The 3dδ level of NB¹¹⁺ at R = 1 bohr

An electron in ℝ³ has H = −½Δ − 7/r_A − 5/r_B in atomic units, with A and B fixed 1 apart. In ξ = r_A+r_B and η = r_B−r_A, 3dδ has axial angular momentum m = 2, no node in ξ and no node in η. We enclose the 3dδ eigenvalue E.

Bounds are rounded outwards (lower ones down, upper ones up). Gaps and percentages come from the printed numbers, unless stated otherwise.

At R = 0 the level is the 3d state of charge 12, at −8. At large R, 3dδ becomes A's n = 3 parabolic state with n₁ = 0, n₂ = 0, at −49/18.

With E = −2p², 2r_Ar_B(H−E) splits into
X = −∂(ξ²−1)∂ + 4/(ξ²−1) + p²(ξ²−1) − 12ξ on ξ > 1 and Y = −∂(1−η²)∂ + 4/(1−η²) + p²(1−η²) − 2η on |η| < 1.
Let α be X's lowest eigenvalue, and β Y's lowest. Both grow with p, and they cancel at the p of 3dδ. So any p and λ with α ≥ λ ≥ −β prove E ≥ −2p², and the reverse inequalities prove the reverse.

For a lower bound take p = 1.795 and λ = −8.6, and put ν = 12/2p = 1200/359 and x = 3.59(ξ−1). Expand in Laguerre functions, f = x e^(−x/2) Σ cₖLₖ⁽²⁾(x), whose squared norms go as the binomials C(k+2,2). X is the diagonal 7.18(k+3/2) − ν(ν−1) − 12, plus D†D with D = x d/dx + x/2 − 841/359, minus 7.18/(x+7.18). D†D is a sum of squares that link neighbouring k. The last term is −1 plus more squares, since f²x/(x+7.18) is the minimum of (f−d)² + xd²/7.18 over a second series d with coefficients dₖ. Dropping the squares that reach k ≥ 2 can only lower X + 8.6. It leaves a diagonal tail ≥ 12.8 and this form, exact in the proof and rounded here:
−1.460c₀² + 17.16c₁² + (1.343c₀ + 3c₁)² + (c₀ − d₀)² + 3(c₁ − d₁)² + 0.4178(d₀ − d₁)².
Gaussian elimination, here and below on the exact form, gives the pivots 1.42 (d₀), 0.637 (c₀), 3.16 (d₁), 3.27 (c₁). Each negative one counts an eigenvalue under λ, and with no negative pivot, α ≥ −8.6.

On series Σ (2l+1)uₗPₗ⁽²⁾(η) of associated Legendre functions, Y − 8.6 has the form Σ C(l+2,4)[(2l+1)(l²+l−10.6)uₗ² + 2(l+3)(uₗ−uₗ₊₁)² + 3.222025(l+3)(l+4)(uₗ−uₗ₊₂)²/(2l+3)]. Dropping the squares that reach l ≥ 6 leaves a tail ≥ 31.4 and this symmetric 4×4 band matrix:
l | diagonal | to l+1 | to l+2 | pivot
2 | 0.8087 | −10 | −13.81 | 0.809
3 | 194.2 | −60 | −75.18 | 70.5
4 | 1553 | −210 | – | 562
5 | 7754 | – | – | 7304
With no negative pivot, β ≥ 8.6 and E ≥ −2(1.795)² ≥ −6.45.

For an upper bound keep every square, but set the coefficients with k ≥ 2 or l ≥ 6 to zero, which can only raise α and β. At p = 1.78, λ = −8.7 and ν = 300/89, X + 8.7 gives
−1.611c₀² + 16.53c₁² + (1.371c₀ + 3c₁)² + 3(0.3708c₁)² + (c₀ − d₀)² + 3(c₁ − d₁)² + 0.4213(d₀ − d₁)² + 1.685d₁²,
which is about −0.94 at (d₀, c₀, d₁, c₁) = (5, 7, 0, −1), so α < −8.7. Y − 8.7 gives Σ C(l+2,4)[(2l+1)(l²+l−10.7)uₗ² + 2(l+3)(uₗ−uₗ₊₁)² + 3.1684(l+3)(l+4)(uₗ−uₗ₊₂)²/(2l+3)], which is about −2.7 at (u₂, u₃, u₄, u₅) = (10, 1, 0, 0). So β < 8.7 and E < −6.33.

Keeping N Laguerre and L Legendre terms, and tuning p, gives these bounds on E. The spreads are the distances between the two bounds on α, and on β, at the true p.
N | L | α spread | β spread | lower | upper | gap/(−E) | time
0 | 0 | – | – | −10.1 | none | – | 6 ms
2 | 2 | 0.009 | 3 | −8.10 | −6.38 | 27% | 7 ms
2 | 4 | 0.009 | 0.005 | −6.4045 | −6.3982 | 0.098% | 7 ms
3 | 6 | 6×10⁻⁵ | 2×10⁻⁶ | −6.399469 | −6.399440 | 0.00045% | 7 ms
4 | 6 | 2×10⁻⁶ | 2×10⁻⁶ | −6.3994505 | −6.3994487 | 2.8×10⁻⁵% | 7 ms
5 | 8 | 1×10⁻⁷ | 3×10⁻¹⁰ | −6.399449074 | −6.399449029 | 7.0×10⁻⁷% | 8 ms
The first row, with no squares, solves 6p + 6/p − 36/p² = 9. With long cuts but one whole group of squares omitted, the bound is −8.07 without p²(1−η²) (26% too low), −7.28 without 2(1−η) (14% too low), −6.90 without D†D (7.8% too low) and −6.55 without the differences of the dₖ (2.4% too low).

Uncertified, the eigenfunctions of X and Y for 3dδ have ⟨ξ⟩ = 2.101, ⟨ξ²⟩ = 4.773, ⟨η⟩ = 0.114 and ⟨η²⟩ = 0.164. So ⟨1/r_A⟩ = 2(2.101 + 0.114)/(4.773 − 0.164) = 0.961, ⟨1/r_B⟩ = 2(2.101 − 0.114)/(4.773 − 0.164) = 0.862. Their unrounded values give ⟨−½Δ⟩ = 4.64 and, by the virial theorem, dE/dR = 1.8.

Going through the united atom's n = 3 shell, cuts that reach a gap of 0.01% before rounding give:
level | ξ, η nodes | p | N | L | E
3sσ | 2, 0 | 1.6 | 5 | 6 | [−5.0631, −5.0629]
3pσ | 1, 1 | 2.0 | 3 | 6 | [−7.6673, −7.6670]
3pπ | 1, 0 | 1.7 | 3 | 5 | [−5.7170, −5.7167]
3dσ | 0, 2 | 2.4 | 3 | 7 | [−11.304, −11.302]
3dπ | 0, 1 | 2.0 | 3 | 6 | [−8.0773, −8.0770]
3dδ | 0, 0 | 1.8 | 3 | 5 | [−6.3995, −6.3994]
This proves 3dσ < 3dπ < 3pσ < 3dδ < 3pπ < 3sσ.